Bound states of a network with twelve attractive vertices and one lead

The wires are AB, AH, BC, BD, BE, CH, DF, DG, EH, EK, FI, IJ, IK, IL, JM, LM of length 1. A half-infinite lead starts at A. A continuous ψ has the energy ∫ψ′² + Σαψ(vertex)², with α = −1 at A, B, C, D, F, G, H, I, J, K, L and M; α = 0 at E. Count the levels λ = −κ² below the continuum, and bound them.

Bounds on λ and κ are rounded outwards (lower ones down, upper ones up), and for the supersolution κ coth κℓ is rounded down and κ/sinh κℓ up. Percentages and factors come from the printed bounds, and are rounded up.

For given vertex values, named after the vertices, the least energy is approached with ψ linear on the wires and nearly constant on the leads:

A² + 3B² + C² + 2D² + 3E² + F² + 2H² + 3I² + J² + K² + L² + M² − 2AB − 2AH − 2BC − 2BD − 2BE − 2CH − 2DF − 2DG − 2EH − 2EK − 2FI − 2IJ − 2IK − 2IL − 2JM − 2LM
= (A − B − H)² + (C − B − H)² + (F − D − I)² + (J − I − M)² + (K − E − I)² + (L − I − M)² − (M + 2I)² + 3(I − D/3 − E/3)² + (B − D − E − 2H)² + (2/3)(E − 2D − 9H/2)² − (35/2)(H + 16D/35)² + (23/35)(D − 35G/23)² − (35/23)G².

With three negative squares, there are exactly three negative levels.

Cutting every wire at its midpoint lowers all levels, and forcing ψ = 0 at a vertex's neighbours raises the lowest. Either way, each attractive vertex is left at the centre of a star, whose κ solves one equation.

vertex | cut star | pinned star
A | κ[1 + 2 tanh(κ/2)] = 1, κ ≤ 0.624 | unbound: Σ1/ℓ = 2 ≥ 1
B, I | κ[4 tanh(κ/2)] = 1, κ ≤ 0.723 | unbound: Σ1/ℓ = 4 ≥ 1
C, F, J, K, L, M | κ[2 tanh(κ/2)] = 1, κ ≤ 1.044 | unbound: Σ1/ℓ = 2 ≥ 1
D, H | κ[3 tanh(κ/2)] = 1, κ ≤ 0.84 | unbound: Σ1/ℓ = 3 ≥ 1
G | κ[tanh(κ/2)] = 1, κ ≤ 1.544 | unbound: Σ1/ℓ = 1 ≥ 1

So λ₁ ≥ −2.39. No pinned star binds, though the network does.

For given vertex values, the least energy plus κ²∫ψ² is a quadratic form. Its matrix Q has the diagonal α + κ×(leads) + Σκ coth κℓ and the off-diagonals −κ/sinh κℓ. At κ = 1.04, (κ coth κℓ, κ/sinh κℓ) is (1.336, 0.841) for ℓ = 1. Rounded down and applied to (7, 13, 11, 40, 7, 28, 101, 7, 14, 16, 11, 16, 17), Q gives

A: 2.712×7 − 0.841×(13 + 7) = 2.164
B: 4.344×13 − 0.841×(7 + 11 + 40 + 7) = 1.807
C: 1.672×11 − 0.841×(13 + 7) = 1.572
D: 3.008×40 − 0.841×(13 + 28 + 101) = 0.898
E: 4.008×7 − 0.841×(13 + 7 + 11) = 1.985
F: 1.672×28 − 0.841×(40 + 14) = 1.402
G: 0.336×101 − 0.841×40 = 0.296
H: 3.008×7 − 0.841×(7 + 11 + 7) = 0.031
I: 4.344×14 − 0.841×(28 + 16 + 11 + 16) = 1.105
J: 1.672×16 − 0.841×(14 + 17) = 0.681
K: 1.672×11 − 0.841×(7 + 14) = 0.731
L: 1.672×16 − 0.841×(14 + 17) = 0.681
M: 1.672×17 − 0.841×(16 + 16) = 1.512

Such a positive vector with no negative row (a supersolution) makes Q positive semidefinite, so λ₁ ≥ −1.0816. In general Q has one negative pivot for each level below −κ². Take the pivots from A to M.

At κ = 1.025 they are 2.68, 4.05, 1.48, 2.79, 3.77, 1.40, 0.024, 1.62, 2.63, 1.38, 0.910, 1.15, 0.046, and at 1.024 the negative one is M's −0.047, so −1.0507 ≤ λ₁ ≤ −1.0485.
At κ = 0.895 they are 2.40, 3.69, 1.30, 2.52, 3.50, 1.20, −0.133, 1.45, 3.74, 1.30, 1.04, 1.22, 0.0035, and at 0.894 the negative ones are G's −0.13 and M's −0.0018, so −0.8011 ≤ λ₂ ≤ −0.7992.
At κ = 0.647 they are 1.92, 3.09, 0.989, 2.04, 2.98, 0.836, −0.526, 0.178, 2.91, 0.972, −0.191, 1.37, 0.102, and at 0.646 the negative ones are G's −0.53, K's −0.23 and M's −0.060, so −0.4187 ≤ λ₃ ≤ −0.4173.

Against those upper bounds, κ² of the deepest cut stars overstates the binding energies by at most a factor of 2.3, 37% and a factor of 2.7, and the supersolution, with κ set just above the numerical ground state's, overstates the first by at most 3.2%.

With R the inverse of the zero-energy form's matrix, changing one α by −1/Rᵥᵥ makes that form singular, and a level passes through zero.

vertex | α | Rᵥᵥ | the count becomes
A | −1 | 2/7 | 4 for α < −9/2
B | −1 | 3/35 | 4 for α < −38/3
C | −1 | 2/7 | 4 for α < −9/2
D | −1 | 0 | 3 for every α
E | 0 | 12/35 | 4 for α < −35/12 ≈ −2.92
F | −1 | 48/35 | 4 for α < −83/48 ≈ −1.73
G | −1 | −23/35 | 2 for α ≥ 12/23 ≈ 0.522
H | −1 | −2/35 | 2 for α ≥ 33/2
I | −1 | 13/35 | 4 for α < −48/13 ≈ −3.69
J | −1 | 13/35 | 4 for α < −48/13 ≈ −3.69
K | −1 | 68/35 | 4 for α < −103/68 ≈ −1.51
L | −1 | 13/35 | 4 for α < −48/13 ≈ −3.69
M | −1 | 17/35 | 4 for α < −52/17 ≈ −3.06